Anticommutation bounds for Ising bonds with mixed axes in a field on a polyhedron of 8 triangles and 3 hexagons

With Pauli matrices X, Y, Z on 12 sites, H is the sum of
−XᵢXⱼ on i–j = 3–4, 4–5, 6–7, 8–9, 9–10
−ZᵢZⱼ on i–j = 2–3, 2–4, 3–5, 4–6, 5–6, 7–8, 7–9, 8–10, 9–11, 10–11
−3YᵢYⱼ on i–j = 1–2, 1–8, 1–10, 3–12, 5–12, 11–12
−Zᵢ on every site
Bound its lowest eigenvalue E₀.

Bounds, including those on the stars' eigenvalues, are rounded outwards (lower ones down, upper ones up). Percentages come from the printed bounds.

The 33 terms alone give E₀ ≥ −27×1 − 6×3 = −45. If strings P anticommute in pairs, (Σ cP)² = Σ c². Split H into such groups, and add up their minima:
  −X₃X₄ − Z₂Z₃ − 3Y₃Y₁₂ ≥ −√11
  −X₄X₅ − Z₅Z₆ − 3Y₅Y₁₂ ≥ −√11
  −X₆X₇ − Z₆ ≥ −√2
  −X₈X₉ − Z₈Z₁₀ − 3Y₁Y₈ ≥ −√11
  −X₉X₁₀ − 3Y₁Y₁₀ − Z₁₀ ≥ −√11
  −3Y₁Y₂ − Z₂ ≥ −√10
  −3Y₁₁Y₁₂ − Z₁₁ ≥ −√10
  the 15 terms left, one by one, ≥ −15
So E₀ ≥ −4×√11 − √2 − 15×1 − 2×√10 ≥ −36.006.

Halving some terms between two groups does better:
  −0.5X₃X₄ − Z₂Z₃ − 1.5Y₃Y₁₂ ≥ −√3.5
  −0.5X₃X₄ − 1.5Y₃Y₁₂ − Z₃ ≥ −√3.5
  −0.5X₄X₅ − Z₅Z₆ − 1.5Y₅Y₁₂ ≥ −√3.5
  −0.5X₄X₅ − 1.5Y₅Y₁₂ − Z₅ ≥ −√3.5
  −0.5X₆X₇ − Z₄Z₆ ≥ −√1.25
  −0.5X₆X₇ − Z₇Z₉ ≥ −√1.25
  −0.5X₈X₉ − Z₇Z₈ − 1.5Y₁Y₈ ≥ −√3.5
  −0.5X₈X₉ − Z₈Z₁₀ − 1.5Y₁Y₈ ≥ −√3.5
  −0.5X₉X₁₀ − Z₁₀Z₁₁ − 1.5Y₁Y₁₀ ≥ −√3.5
  −0.5X₉X₁₀ − 1.5Y₁Y₁₀ − Z₁₀ ≥ −√3.5
  −Z₂Z₄ − 1.5Y₁Y₂ ≥ −√3.25
  −Z₉Z₁₁ − 1.5Y₁₁Y₁₂ ≥ −√3.25
  −1.5Y₁Y₂ − Z₂ ≥ −√3.25
  −1.5Y₁₁Y₁₂ − Z₁₂ ≥ −√3.25
  the 8 terms left, one by one, ≥ −8
So E₀ ≥ −8×√3.5 − 2×√1.25 − 4×√3.25 − 8×1 ≥ −32.414.

Or split H into stars, each with the field on a site and half of each of its bonds. Their lowest eigenvalues are at least −4.61 for {1,12}, −2.501 for {2,11}, −2.55 for {3,5,8,10}, −2.237 for {4,9} and −2.062 for {6,7}, so E₀ ≥ −33.02.

From above, take a stabilizer state with Z₄ = Z₆ = Z₇ = Z₉ = Y₁Y₂ = Y₁Y₈ = Y₁Y₁₀ = Y₃Y₁₂ = Y₅Y₁₂ = Y₁₁Y₁₂ = +1. Then Z₄Z₆ = Z₄·Z₆ = +1 and Z₇Z₉ = Z₇·Z₉ = +1. The other 21 terms average 0, as each anticommutes with one of these (X₃X₄ with Z₄, X₄X₅ with Z₄, X₆X₇ with Z₆, X₈X₉ with Z₉, X₉X₁₀ with Z₉, Z₂Z₃ with Y₁Y₂, Z₂Z₄ with Y₁Y₂, Z₃Z₅ with Y₃Y₁₂, …). So E₀ ≤ −6×3 − 6×1 = −24.

A Lanczos vector on 4096 states certifies E₀ ≤ −29.06535. Relative to that upper bound, the groups are 12% off, the stars 14% and the stabilizer state 17%. A moment bound minimizes ⟨H⟩ requiring only ⟨O†O⟩ ≥ 0, for O in the span of 1 and:
  the 36 single Paulis (64 moments after symmetry): E₀ ≥ −34.640, 19% off
  the 33 terms, knowing only which anticommute (Lovász): E₀ ≥ −30.665, 5.5% off
  the terms, with their true products (235 moments): E₀ ≥ −29.932, 3.0% off
  + all strings on a site or bond (992 moments, 0.6 s): E₀ ≥ −29.0723, 0.024% off
  + products of touching terms (1624 moments, 2 s): E₀ ≥ −29.0667, 0.0046% off

Uncertified means of each type of term:
term | Lovász | last relaxation | a ground state
XX | 0.229 | 0.149 | 0.149
ZZ | 0.713 | 0.675 | 0.676
YY | 0.735 | 0.705 | 0.705
Z | 0.763 | 0.740 | 0.740